Lehmann's and Ritz's bounds from two functions for a well between two plateaus

(a) A particle on the line has H = −d²/dx² + V with V = tanh³x + 12 tanh²x (ħ²/2m = 1). E₀ < E₁ < … are its levels. Enclose E₀ and E₁ with 2 × 2 matrices.
(b) As in (a), with V = tanh³x + 20 tanh²x.

Bounds, including those on roots, are rounded outwards (lower ones down, upper ones up). Percentage gaps come from the rounded numbers as printed.

(a) Put t = tanh x ∈ (−1, 1), so that t′ = 1 − t² and V = t³ + 12t², which tends to 11 on the left and 13 on the right.

Let E₂ mean the edge of the continuum if there is no third level. The Rosen–Morse potential V₀ = 12t² + 3t/4 has levels eₙ = 12 − (3 − n)² − (9/64)/(3 − n)² while 3 − n > √6/4, and a continuum from 45/4. Since
  V − V₀ + 1/4 = t³ − 3t/4 + 1/4 = (t + 1)(t − 1/2)² ≥ 0
min–max gives E₂ ≥ 695/64 − 1/4 = 679/64 > 21/2.

Put K = H − 21/2, and take χ₁ = φ = sech²x and χ₂ = tφ. Then Kχ₁ = (t³ + 6t² − 17/2)φ and Kχ₂ = (t⁴ − 5t/2)φ. Averaging over the normalized φ², (n + 4)⟨tⁿ⁺¹⟩ = n⟨tⁿ⁻¹⟩, so ⟨t⟩ = 0, ⟨t²⟩ = 1/5, ⟨t³⟩ = 0, ⟨t⁴⟩ = 3/35, ⟨t⁵⟩ = 0, ⟨t⁶⟩ = 1/21, ⟨t⁷⟩ = 0 and ⟨t⁸⟩ = 1/33. Then
  A₁₁ = (χ₁, Kχ₁) = ⟨t³ + 6t² − 17/2⟩ = 6/5 − 17/2 = −73/10
  A₁₂ = (χ₁, Kχ₂) = ⟨t⁴ − 5t/2⟩ = 3/35
  A₂₂ = (χ₂, Kχ₂) = ⟨t⁵ − 5t²/2⟩ = −1/2
  B₁₁ = (Kχ₁, Kχ₁) = ⟨t⁶ + 12t⁵ + 36t⁴ − 17t³ − 102t² + 289/4⟩ = 1/21 + 108/35 − 102/5 + 289/4 = 3299/60
  B₁₂ = (Kχ₁, Kχ₂) = ⟨t⁷ + 6t⁶ − 11t⁴ − 15t³ + 85t/4⟩ = 2/7 − 33/35 = −23/35
  B₂₂ = (Kχ₂, Kχ₂) = ⟨t⁸ − 5t⁵ + 25t²/4⟩ = 1/33 + 5/4 = 169/132
and the overlaps are S = [[1, 0], [0, 1/5]]. A is negative definite, with determinant 17849/4900.

Write E = 21/2 − s. Ritz's det(A + sS) = 0 is 980s² − 9604s + 17849 = 0, with roots of at least 7.307 and 2.492. Lehmann's det(B + sA) = 0 is 7068204s² − 71261628s + 135757159 = 0, with roots of at most 7.532 and 2.551. The latter is Ritz's method for 1/K on the vectors Kχ, and gives lower bounds on E₀ and E₁, since K has no third negative level.

So 2.968 ≤ E₀ ≤ 3.193 and 7.949 ≤ E₁ ≤ 8.008, gaps of 4.5% and 1.2% of the numerical spacing. The uncertified numerical values are 2.9960 and 7.9610.

(b) Put t = tanh x ∈ (−1, 1), so that t′ = 1 − t² and V = t³ + 20t², which tends to 19 on the left and 21 on the right.

The Rosen–Morse potential V₀ = 20t² + t has levels eₙ = 20 − (4 − n)² − (1/4)/(4 − n)² while 4 − n > √2/2, and a continuum from 19. Since
  V − V₀ + 2/5 = t³ − t + 2/5 = (t − 3/5)²(t + 11/10) + (1/10)(t − 1/5)² ≥ 0
min–max gives E₂ ≥ 255/16 − 2/5 = 1243/80 > 31/2.

Put K = H − 31/2, and take χ₁ = φ = sech³x and χ₂ = tφ. Then Kχ₁ = (t³ + 8t² − 25/2)φ and Kχ₂ = (t⁴ − 9t/2)φ. Averaging over the normalized φ², (n + 6)⟨tⁿ⁺¹⟩ = n⟨tⁿ⁻¹⟩, so ⟨t⟩ = 0, ⟨t²⟩ = 1/7, ⟨t³⟩ = 0, ⟨t⁴⟩ = 1/21, ⟨t⁵⟩ = 0, ⟨t⁶⟩ = 5/231, ⟨t⁷⟩ = 0 and ⟨t⁸⟩ = 5/429. Then
  A₁₁ = (χ₁, Kχ₁) = ⟨t³ + 8t² − 25/2⟩ = 8/7 − 25/2 = −159/14
  A₁₂ = (χ₁, Kχ₂) = ⟨t⁴ − 9t/2⟩ = 1/21
  A₂₂ = (χ₂, Kχ₂) = ⟨t⁵ − 9t²/2⟩ = −9/14
  B₁₁ = (Kχ₁, Kχ₁) = ⟨t⁶ + 16t⁵ + 64t⁴ − 25t³ − 200t² + 625/4⟩ = 5/231 + 64/21 − 200/7 + 625/4 = 120811/924
  B₁₂ = (Kχ₁, Kχ₂) = ⟨t⁷ + 8t⁶ − 17t⁴ − 36t³ + 225t/4⟩ = 40/231 − 17/21 = −7/11
  B₂₂ = (Kχ₂, Kχ₂) = ⟨t⁸ − 9t⁵ + 81t²/4⟩ = 5/429 + 81/28 = 34889/12012
and the overlaps are S = [[1, 0], [0, 1/7]]. A is negative definite, with determinant 12875/1764.

Write E = 31/2 − s. Ritz's det(A + sS) = 0 is 252s² − 3996s + 12875 = 0, with roots of at least 11.3594 and 4.4976. Lehmann's det(B + sA) = 0 is 7364500s² − 118032276s + 382770937 = 0, with roots of at most 11.5126 and 4.5147.

So 3.9874 ≤ E₀ ≤ 4.1406 and 10.9853 ≤ E₁ ≤ 11.0024, gaps of 2.2% and 0.24% of the numerical spacing. The uncertified numerical values are 3.99852 and 10.98735.